LiBe⁶⁺ at a bond length of 0.25: from a local energy fitted at a few configurations to a proof

An electron moves around two fixed nuclei on the z axis: A, of charge 4, at z = −0.125, and B, of charge 3, at z = 0.125. Its distances are a from A and b from B. E is the ground-state energy. In atomic units, without the constant Coulomb energy between A and B,
  H = −∇²/2 + V, with V = −4/a − 3/b.
A large variational calculation gives E ≈ −18.6759 (computed), and the continuum starts at 0. The task is to prove a lower bound without a basis set.

Use the prolate spheroidal coordinates λ = 4(a + b) and μ = 4(a − b), and let p = λ² − μ², so that λ ≥ 1, −1 ≤ μ ≤ 1 and V = 8μ/p − 56λ/p. The lowest state is unique and has no nodes, so it is a function of λ and μ. With Δ = ∇²,
  |∇λ|² = 64(λ² − 1)/p, |∇μ|² = 64(1 − μ²)/p, ∇λ·∇μ = 0, Δλ = 128λ/p, Δμ = −128μ/p.

The local energy of φ = exp(−S) is
  W = Hφ/φ = V + ΔS/2 − |∇S|²/2.
For any state ψ of this form, integration by parts gives ⟨ψ|H − W|ψ⟩ = ∫|∇ψ − ψ∇φ/φ|²/2 ≥ 0, so E ≥ inf W (Barta's inequality). Here S must be finite inside the region. It may have cusps, but no kink across a surface, which would add a delta function to W. It is easy to choose the coefficients that maximize the lowest W on a sample of configurations, but that proves nothing, since the optimum tends to push W down wherever it is not sampled. So minimize W numerically to find a counterexample, a simple configuration where W is lower, add it to the sample, and optimize again. The coefficients are rounded one at a time, optimizing the rest again. Rounding can lower W a little. The final bound is a round number just below inf W, and its gap to E comes from the printed numbers. Where W can diverge, the constraint is that its leading coefficient is not negative. Limits are for ε → 0⁺.

Take S = αλ + βμ + γμ² + δ ln(1 + λ) + η/(4 + μ), for which
  W = 64γ(1 − μ²)/p + 8(8α − 7)λ/p + 8(1 − 8β)μ/p − 128γμ²/p + 64δλ/(p(1 + λ)) − 32δ(λ² − 1)/(p(1 + λ)²) + 64ημ/(p(4 + μ)²) + 64η(1 − μ²)/(p(4 + μ)³) − 32(α + δ/(1 + λ))²(λ² − 1)/p − 32(1 − μ²)(β + 2γμ − η/(4 + μ)²)²/p.
The last three terms of S were picked by scanning about 40 simple ones, with constants sized from the variational wave function. That scan already optimized S over all configurations, and proved E ≥ −18.6961 with
  S = 0.76436λ + 0.206μ − 0.1135μ² − 0.149 ln(1 + λ) + 1.1/(4 + μ).
Here the coefficients are found again from a sample, and the known optimum's gap to E sets how finely to round, and when to stop.

Begin with a sample of typical configurations, drawn at random from the variational wave function and moved to the nearest points of a coarse grid:
  λ = 1, μ = −0.5 (between A and B, 0.063 from A): W ≈ −80 + 85.33333α + 42.66667β + 21.33333γ + 42.66667δ − 1.990282η − (5.656854β − 5.656854γ − 0.461784η)²
  λ = 1.4, μ = −0.5 (0.11 from A): W ≈ −48.1871 + 52.3977α + 18.7135β + 9.35673γ + 18.7135δ − 0.872931η − (4.2385α + 1.76604δ)² − (3.74634β − 3.74634γ − 0.305824η)²
  λ = 1.4, μ = 0.5 (0.11 from B): W ≈ −43.5088 + 52.3977α − 18.7135β + 9.35673γ + 18.7135δ + 1.23216η − (4.2385α + 1.76604δ)² − (3.74634β + 3.74634γ − 0.185005η)²
  λ = 3, μ = −0.5 (0.31 from A): W ≈ −19.6571 + 21.9429α + 3.65714β + 1.82857γ + 3.65714δ − 0.170596η − (5.40899α + 1.35225δ)² − (1.65616β − 1.65616γ − 0.135197η)²
  λ = 3, μ = −1 (on the axis, 0.25 from A): W = −32α² − 16αδ − 2δ² + 24α + 8β − 16γ + 4δ − 8η/9 − 22
  λ = 3, μ = 0 (in the midplane): W = −256α²/9 − 128αδ/9 − 32β²/9 + 4βη/9 − 16δ²/9 − η²/72 + 64α/3 + 64γ/9 + 32δ/9 + η/9 − 56/3

Round 1. The best coefficients for the sample are about η = −17, δ = −0.1627, γ = 0.3533, β = −0.86115 and α = 0.7602, and the lowest W in it is then −18.4038. That is above the computed E, so W must be lower somewhere else.
A counterexample is λ = 1 + ε, μ = 1 (at B), where
  εW → 32α − 32β − 64γ + 16δ + 1.28η − 24.
With these coefficients that is −19, so W → −∞. Add it to the sample.

Round 2. The best coefficients for the sample are about η = 0.99, δ = −0.153, γ = −0.11054, β = 0.1998 and α = 0.76566, and the lowest W in it is then −18.6814.
A counterexample is λ = 1, μ = 0.97 (between A and B, 0.0038 from B), where
  W ≈ −816.244 + 1082.91α − 1050.42β − 1973.82γ + 541.455δ + 43.047η − (5.65685β + 10.9743γ − 0.229014η)².
With these coefficients that is −19.113. Add it to the sample.

Round 3. The best coefficients for the sample are about η = 1.004, δ = −0.153, γ = −0.1109, β = 0.2006 and α = 0.76567, and the lowest W in it is then −18.6821.
A counterexample is λ = 1, μ = 0.9 (between A and B, 0.013 from B), where
  W ≈ −256.842 + 336.842α − 303.158β − 481.684γ + 168.421δ + 13.1703η − (5.65685β + 10.1823γ − 0.235604η)².
With these coefficients that is −18.926. Add it to the sample.

Round 4. The best coefficients for the sample are about η = 1.03, δ = −0.1525, γ = −0.1116, β = 0.2021 and α = 0.76554, and the lowest W in it is then −18.6829.
A counterexample is λ = 1, μ = 0.8 (between A and B, 0.025 from B), where
  W ≈ −137.778 + 177.778α − 142.222β − 163.556γ + 88.8889δ + 6.75154η − (5.65685β + 9.05097γ − 0.245523η)².
With these coefficients that is −18.788. Add it to the sample.

Round 5. The best coefficients for the sample are about η = 1.07, δ = −0.1528, γ = −0.11262, β = 0.2044 and α = 0.76567, and the lowest W in it is then −18.6839.
A counterexample is λ = 1/ε + 1, μ = 0 (far away, in the midplane), where
  W → −32α².
With these coefficients that is −18.7600. Add it to the sample.

Round 6. The best coefficients for the sample are about η = 1.02, δ = −0.148, γ = −0.1113, β = 0.20154 and α = 0.7641, and the lowest W in it is then −18.6847.
A counterexample is λ = 1.3, μ = 0.8 (0.063 from B), where
  W ≈ −63.238 + 79.238α − 48.762β − 56.076γ + 30.476δ + 2.3148η − (4.5857α + 1.9938δ)² − (3.3123β + 5.2997γ − 0.14376η)².
With these coefficients that is −18.7293. Add it to the sample.

Round 7. The best coefficients for the sample are about η = 1.06, δ = −0.148, γ = −0.1124, β = 0.2038 and α = 0.76415, and the lowest W in it is then −18.6861.
A counterexample is λ = 1.6, μ = 0.7 (0.11 from B), where
  W ≈ −40.5797 + 49.4686α − 21.6425β − 14.5314γ + 15.4589δ + 1.13162η − (4.9108α + 1.88877δ)² − (2.80786β + 3.931γ − 0.12711η)².
With these coefficients that is −18.7062. Add it to the sample.

Round 8. The best coefficients for the sample are about η = 1.13, δ = −0.148, γ = −0.1142, β = 0.2078 and α = 0.7642, and the lowest W in it is then −18.6883.
A counterexample is λ = 2, μ = −1 (on the axis, 0.13 from A), where
  W = −32α² − 64αδ/3 − 32δ²/9 + 128α/3 + 64β/3 − 128γ/3 + 32δ/3 − 64η/27 − 40.
With these coefficients that is −18.6988. Add it to the sample.

Round 9. The best coefficients for the sample are about η = 1.116, δ = −0.148, γ = −0.11402, β = 0.20707 and α = 0.76422, and the lowest W in it is then −18.6891.
A counterexample is λ = 1.8, μ = −0.4 (0.18 from A), where
  W ≈ −33.76623 + 37.4026α + 8.311688β + 10.80519γ + 10.38961δ − 0.2672225η − (4.824182α + 1.722922δ)² − (2.954196β − 2.363357γ − 0.2279472η)².
With these coefficients that is −18.6990. Add it to the sample.

Round 10. The best coefficients for the sample are about η = 1.11, δ = −0.149, γ = −0.11366, β = 0.2067 and α = 0.7643, and the lowest W in it is then −18.6941.
A counterexample is λ = 1.5, μ = −1 (on the axis, 0.063 from A), where
  W = −32α² − 25.6αδ − 5.12δ² + 76.8α + 51.2β − 102.4γ + 25.6δ − 256η/45 − 73.6.
With these coefficients that is −18.7003. Add it to the sample.

Round 11. The best coefficients for the sample are about η = 1.13, δ = −0.1485, γ = −0.11411, β = 0.2081 and α = 0.7643, and the lowest W in it is then −18.6943.
A counterexample is λ = 1.6, μ = 0.6 (0.13 from B), where
  W ≈ −38.5455 + 46.5455α − 17.4545β − 2.32727γ + 14.5455δ + 1.01616η − (4.7635α + 1.83211δ)² − (3.05108β + 3.6613γ − 0.144191η)².
With these coefficients that is −18.7001. Add it to the sample.

Round 12. The best coefficients for the sample are about η = 1.07, δ = −0.1486, γ = −0.11276, β = 0.2041 and α = 0.76434, and the lowest W in it is then −18.6949.
No configuration is much lower now. With S = 0.76434λ + 0.2041μ − 0.11276μ² − 0.1486 ln(1 + λ) + 1.07/(4 + μ), the inequality W ≥ −18.697, with its denominators cleared, was verified rigorously for all configurations by Bernstein subdivision. That proves E ≥ −18.697, which leaves a gap of 0.021 to the computed E. This bound is worse than the −18.6961 that the scan had already proved. Without rounding, the lowest W in the sample could reach −18.6947 (computed). So no coefficients can give more than about that, and the rest of the gap needs more terms.